Counting the levels of a Coulomb potential with a Gaussian core

In the continuum in three dimensions, H = −½∇² + V(r) in atomic units, with V(r) = −1/r + 2e^(−r²). For E = −0.008, −0.014 and −0.03, limit the number N(ℓ) of levels below E with angular momentum ℓ, and the total Σ(2ℓ + 1)N(ℓ).

Limits and their constants are rounded outwards to the digits shown (lower ones down, upper ones up), before being turned into whole counts; bounds on q may have an extra margin. The tables' limits and the percentages come from the printed numbers.

In t = ln r, N(ℓ) counts the levels of −d²/dt² − q below −λ², where λ = ℓ + ½ and q = r²(E − V)/0.5. At E = −0.008, q = 2r − 0.016r² − 4r²e^(−r²), which peaks at r ≈ 62 and vanishes at 125. As q ≤ 62.51 ≤ 8.5², only ℓ ≤ 7 can count (Hardy). Each nodal interval needs its own share of ∫q₊^p dt, where q₊ = max(q, 0) (Bargmann for p = 1, otherwise Glaser–Martin–Grosse–Thirring):
∫q₊ dt ≈ 123.00, times 1/2, gives N ≤ 61.51/λ
∫q₊² dt ≈ 5203.3, times 3/16, gives N ≤ 975.7/λ³
∫q₊⁴ dt ≈ 1.3951×10⁷, times 945/8192, gives N ≤ 1610000/λ⁷
Solvable wells in t, with y ∝ r^b, give both limits. Morse's c + A(2y − y²) has ⌈(√A − √(λ² − c))/|b| − ½⌉ levels. A negative count means none. Interval arithmetic proves:
(a) Aimed at ℓ = 0, y = r/62 allows q ≥ −1.61 + 64(2y − y²), so N ≥ ⌈7.500 − √(λ² + 1.61)⌉.
(b) Aimed at ℓ = 5, y = r/62 allows q ≤ 1.99 + 61(2y − y²), so N ≤ ⌈7.311 − √(λ² − 1.99)⌉ for λ² > 1.99.
(c) Aimed at ℓ = 0, y = r/68 allows q ≤ 69(2y − y²), so N ≤ ⌈7.807 − λ⌉.
The table has the three integral limits that depend on λ, which are to be rounded down, and the lettered ones, which are to be rounded up. Then come the range that all the limits prove, and the true N from a validated node count.
ℓ | p=1 | p=2 | p=4 | (a) | (b) | (c) | proved | N
0 | 123.1 | 7810 | 207000000 | 6.13 | none | 7.31 | 7–8 | 7
1 | 41.1 | 290 | 94300 | 5.53 | 6.81 | 6.31 | 6–7 | 6
2 | 24.7 | 62.5 | 2640 | 4.69 | 5.25 | 5.31 | 5–6 | 5
3 | 17.6 | 22.8 | 251 | 3.77 | 4.11 | 4.31 | 4–5 | 4
4 | 13.7 | 10.8 | 43.1 | 2.82 | 3.04 | 3.31 | 3–4 | 3
5 | 11.2 | 5.87 | 10.6 | 1.85 | 1.995 | 2.31 | 2 | 2
6 | 9.47 | 3.56 | 3.29 | 0.87 | 0.97 | 1.31 | 1 | 1
7 | 8.21 | 2.32 | 1.21 | −0.11 | −0.05 | 0.31 | 0 | 0
The total, 140, is bracketed by 7 + 18 + 25 + 28 + 27 + 22 + 13 = 140 and 8 + 21 + 30 + 35 + 36 + 22 + 13 = 165. For ℓ ≤ 7, Bargmann alone allows 960, and all the integrals 684. Numerically, as λ rises from ½, N drops at λ ≈ 1.26, 2.40, 3.41, 4.41, 5.41, 6.41 and 7.41. These have Σλ ≈ 30.71 and Σλ³ ≈ 969.8, which are 50% and 99% of their Lieb–Thirring limits, 61.51 and 975.7.

At E = −0.014, q = 2r − 0.028r² − 4r²e^(−r²), which peaks at r ≈ 36 and vanishes at 71.4. As q ≤ 35.72 ≤ 6.5², only ℓ ≤ 5 can count. The integrals are about 69.429, 1695.7 and 1487400, so N ≤ 34.72/λ, 318.0/λ³ and 171600/λ⁷.
(a) Aimed at ℓ = 0, y = r/36 allows q ≥ −1.53 + 37(2y − y²), so N ≥ ⌈5.582 − √(λ² + 1.53)⌉.
(b) Aimed at ℓ = 0, y = r/36 allows q ≤ 36(2y − y²), so N ≤ ⌈5.500 − λ⌉.
ℓ | p=1 | p=2 | p=4 | (a) | (b) | proved | N
0 | 69.5 | 2550 | 22000000 | 4.24 | 5.00 | 5 | 5
1 | 23.2 | 94.3 | 10100 | 3.63 | 4.00 | 4 | 4
2 | 13.9 | 20.4 | 282 | 2.79 | 3.00 | 3 | 3
3 | 9.92 | 7.42 | 26.7 | 1.86 | 2.00 | 2 | 2
4 | 7.72 | 3.49 | 4.60 | 0.91 | 1.00 | 1 | 1
5 | 6.32 | 1.92 | 1.13 | −0.06 | 0.00 | 0 | 0
The total is exactly 5 + 12 + 15 + 14 + 9 = 55.

At E = −0.03, q = 2r − 0.06r² − 4r²e^(−r²), which peaks at r ≈ 17 and vanishes at 33.3. As q ≤ 16.67 ≤ 4.5², only ℓ ≤ 3 can count. The integrals are about 31.333, 365.52 and 70503, so N ≤ 15.67/λ, 68.54/λ³ and 8133/λ⁷.
(a) Aimed at ℓ = 0, y = r/17 allows q ≥ −1.59 + 18(2y − y²), so N ≥ ⌈3.742 − √(λ² + 1.59)⌉.
(b) Aimed at ℓ = 0, y = r/17 allows q ≤ 17(2y − y²), so N ≤ ⌈3.624 − λ⌉.
ℓ | p=1 | p=2 | p=4 | (a) | (b) | proved | N
0 | 31.4 | 549 | 1050000 | 2.38 | 3.13 | 3–4 | 3
1 | 10.5 | 20.4 | 477 | 1.78 | 2.13 | 2–3 | 2
2 | 6.27 | 4.39 | 13.4 | 0.94 | 1.13 | 1–2 | 2
3 | 4.48 | 1.60 | 1.27 | 0.02 | 0.13 | 1 | 1
The total, 26, is bracketed by 3 + 6 + 5 + 7 = 21 and 4 + 9 + 10 + 7 = 30.

Where the rounded working above lands on a short decimal, the bound is taken one unit further out, to allow for the digits not shown.